Three charged spinless bosons on a sphere

Three charged spinless bosons move on a continuous sphere of radius R = 3 bohr. In units of R and ħ²/mR², and with angular momenta l, H = Σ½lᵢ² + ΣV over three pairs, with V = 3/r along the chord r. E is the lowest level of symmetry P°.

Bounds are rounded outwards (lower ones down, upper ones up); a tiny safety margin can shift even round values. Gaps come from the printed numbers.

Shells l = 0, 1, 2, 3, … have energies 0, 1, 3, 6, … This symmetry first occurs in the configuration s²p, and has 1, 1, 1, 2, 1, 1, 2, … multiplets at kinetic energies 1, 3, 4, 7, 8, 9, 12, … So r ≤ 2 gives E ≥ 1 + 3 × 1.5 = 5.5.

In Legendre polynomials 1/r = ΣPₖ and r = 4/3 − (4/5)P₁ − (4/21)P₂ − … By exchange symmetry and angular momentum J, that state and the first of some other symmetries have these numbers of pairs.
pair | J | ⟨1/r⟩ = ⟨P₀⟩ + ⟨P₁⟩ + … | ⟨r⟩ | P° | Sᵉ | Dᵉ | F°
s², symmetric | 0 | 1 | 4/3 | 1 | 3 | 0 | 0
sp, symmetric | 1 | 1 + 1/3 = 4/3 | 16/15 | 2 | 0 | 2 | 0
p², symmetric | 2 | 1 + 0 + 1/25 = 26/25 | 232/175 | 0 | 0 | 1 | 3
For P°, first order is 1 + 3 × (1.0000 + 2.6667), so E ≤ 12.001. Bazley's V ≥ Π(ΠV⁻¹Π)⁻¹Π, with Π projecting on this configuration, puts 1/⟨r⟩ for ⟨1/r⟩, giving 1 + 3 × (0.7500 + 1.8750) ≈ 8.875, but the untouched levels start at 3, so only that much is proved.

Projecting V + c on all products under a kinetic cut leaves the others above cut − 3c. For example 1/(V + 11.9) ≈ 0.0687 − 0.0102P₁ − 0.00751P₂ − 0.00582P₃ − … Against Rayleigh–Ritz there, relative to the Coulomb shift 8.14:
cut | multiplets | c | lower | upper | gap | time
4 | 2 | 0 | 4.000 | 10.597 | 81% | 6 ms
8 | 5 | 0 | 8.000 | 9.546 | 19% | 20 ms
14 | 11 | 1.6 | 9.058 | 9.181 | 1.5% | 60 ms
27 | 24 | 5.9 | 9.093 | 9.144 | 0.63% | 0.18 s
45 | 49 | 11.9 | 9.104 | 9.136 | 0.39% | 4.5 s (with set-up for all rows)
At the last cut c = 0 would give 9.089. Altogether 9.104 ≤ E ≤ 9.136. In the trial state's main configurations, the projected (and trial) state has weight 0.677 (0.666) in s²p, 0.140 (0.139) in p³, 0.127 (0.132) in spd, 0.025 (0.027) in pd² and 0.019 (0.021) in p²f, and its pairs average P₁ ≈ −0.112 (−0.115), P₂ ≈ −0.083 (−0.087) and P₃ ≈ −0.021 (−0.022).

The same method encloses those other symmetries' lowest levels.
symmetry | first in | first order | lowest level | against E
Sᵉ | s³ | 0 + 3 × (3.0000) ≈ 9.000 | [7.004, 7.018] | 2.086 to 2.132 below
Dᵉ | sp² | 2 + 3 × (2.6667 + 1.0400) ≈ 13.120 | [9.501, 9.521] | 0.365 to 0.417 above
F° | p³ | 3 + 3 × (3.1200) ≈ 12.360 | [9.930, 9.945] | 0.794 to 0.841 above